Temple's bound by hand for the lowest Pᵉ level of charges −1, −1, +5 with masses 8, 1, ∞

Particles 1, 2 and 3 have charges −1, −1, +5 and masses 8, 1, ∞, and move in continuous space. With ħ = 1,
H = p₁²/16 + p₂²/2 − 5/r₁ − 5/r₂ + 1/r₁₂,
where r₁ and r₂ are measured from particle 3.
The Pᵉ sector has L = 1 and even parity. It has no s orbitals, so its continuum starts at E∞ = −25, the 2p energy of the pair (1, 3). Enclose its lowest level E₁ with a single exponential, relative to the binding energy B = E∞ − E₁.

Bounds are rounded outwards (lower ones down, upper ones up). Gaps and the final percentages come from the printed numbers.

The next level. Removing the positive term 1/r₁₂ lowers the first levels to −28.125 (2p2p), −26.3888… (2p3p) and −25.7812… (2p4p). On 2p2p and 2p3p, r₁₂ has the matrix D ≈ [1.009, −0.3516; −0.3516, 2.504], and by Cauchy–Schwarz 1/r₁₂ is at least the operator that is D⁻¹ on them and 0 elsewhere (Bazley's projection). Adding D⁻¹ to their energies gives [−27.0829, 0.1463; 0.1463, −25.9689], with eigenvalues −27.102 and −25.950. 2p4p and the higher states stay put, so, rounding down, E₂ ≥ −25.96. With no level in between, (H − E₁)(H + 25.96) ≥ 0, which is Temple's E₁ ≥ ⟨H⟩ − σ²/(−25.96 − ⟨H⟩) for a state with ⟨H⟩ < −25.96 and variance σ².

An uncorrelated function. Take φ = A exp(−20r₁ − 2r₂), with wⱼ = xⱼ + iyⱼ, A = w₁z₂ − z₁w₂ and θᵢ the angle at particle i:
Hφ/φ = −27 − 1/r₂ + 1/r₁₂.
Here ⟨1/r₂⟩ = 1 and ⟨1/r₁₂⟩ ≈ 0.990432, so ⟨H⟩ ≈ −27.00000 − 1.00000 + 0.99043 = −27.00957, which rounds up to −27.0095. Also ⟨1/r₁₂²⟩ ≈ 1.29764, ⟨1/r₂²⟩ = 4/3 and ⟨1/(r₂r₁₂)⟩ = 57230/43923. The covariances of 1/r₂ and 1/r₁₂ are
[0.3333, 0.3125; 0.3125, 0.3167].
Weighted by the coefficients in Hφ/φ, the diagonal gives 0.3333 + 0.3167 and the cross terms −0.6250, so σ² ≈ 0.0250. Subtracting 0.0250/1.0495 gives −27.0334 ≤ E₁ ≤ −27.0095.

A correlated function. Take φ = A exp(−20r₁ − 2.1r₂ + 0.1r₁₂):
Hφ/φ ≈ −27.21063 − 0.8/r₂ + 0.775/r₁₂ + 0.25 cos θ₁ + 0.21 cos θ₂.
Here ⟨1/r₂⟩ ≈ 1.00048, ⟨1/r₁₂⟩ ≈ 0.989948, ⟨cos θ₁⟩ ≈ 0.103995 and ⟨cos θ₂⟩ ≈ 0.990427, so ⟨H⟩ ≈ −27.21063 − 0.80038 + 0.76721 + 0.02600 + 0.20799 = −27.00981, which rounds up to −27.0098. The covariances of 1/r₂, 1/r₁₂, cos θ₁ and cos θ₂ are
[0.3342, 0.3125, 0.03125, −0.008074; 0.3125, 0.3159, −8.095e-4, −0.007709; 0.03125, −8.095e-4, 0.1983, −7.709e-4; −0.008074, −0.007709, −7.709e-4, 5.163e-4].
Weighted by the coefficients in Hφ/φ, the diagonal gives 0.2139 + 0.1897 + 0.0124 + 0.00002 and the cross terms −0.4002, so σ² ≈ 0.0158. Subtracting 0.0158/1.0498 gives −27.0249 ≤ E₁ ≤ −27.0098.

For scale, a separate calculation with 111 Hylleraas terms gives −27.01027695 ≤ E₁ ≤ −27.01027616, whose upper end gives B ≈ 2.01. These are several choices of exp(−αr₁ − βr₂ + γr₁₂), some tuned on a coarse grid:
choice | α, β, γ | E₁ ≤ | σ² | E₁ ≥ | gap/B
hydrogenic | 20, 2.5, 0 | −26.8933 | 0.483 | −27.411 | 0.26
tuned for ⟨H⟩ at γ = 0 | 20, 2, 0 | −27.0095 | 0.0250 | −27.0334 | 0.012
tuned for Temple at γ = 0 | 20, 2, 0 | −27.0095 | 0.0250 | −27.0334 | 0.012
tuned for ⟨H⟩ | 20, 2.1, 0.1 | −27.0098 | 0.0158 | −27.0249 | 0.0075
tuned for Temple | 20, 2.1, 0.1 | −27.0098 | 0.0158 | −27.0249 | 0.0075
exact cusps | 20, 2.5, 4/9 | −26.9987 | 0.242 | −27.232 | 0.12

One more term, ψ = (1 + t f) A exp(−20r₁ − 2.1r₂ + 0.1r₁₂), with t chosen for the lower bound:
f | t | E₁ ≤ | σ² | E₁ ≥ | gap/B
r₁₂ | −0.024 | −27.0099 | 0.0143 | −27.0236 | 0.0068
r₁₂² | −0.017 | −27.0093 | 0.0124 | −27.0212 | 0.0059
r₁r₂ cos θ₃ | 0.042 | −27.00999 | 0.0111 | −27.0206 | 0.0053
r₂ | −0.029 | −27.00977 | 0.0152 | −27.0243 | 0.0072
(r₁₂ − r₂) | −0.022 | −27.00988 | 0.01494 | −27.0242 | 0.0071
The table leaves out f = (r₁ − r₂)², r₁r₂, r₁ and r₂², each of which removes under 3% of the lower bound's error. For f = r₁r₂ cos θ₃, in Lehmann's form, E₁ ≥ −25.96 + ‖(H + 25.96)ψ‖²/⟨ψ|H + 25.96|ψ⟩ ≈ −25.96 − (1.1179 − 0.20648t + 2.4139t²)/(1.0498 + 0.0078490t − 0.11922t²), which at t = 0.042 is at least −27.0206.

Measured from −27.01027616, that function's upper bound is 0.014% of B higher and its lower bound 0.51% lower, against 55% without repulsion. Bazley's small matrix itself gives E₁ ≥ −27.11, which is 5.0% lower.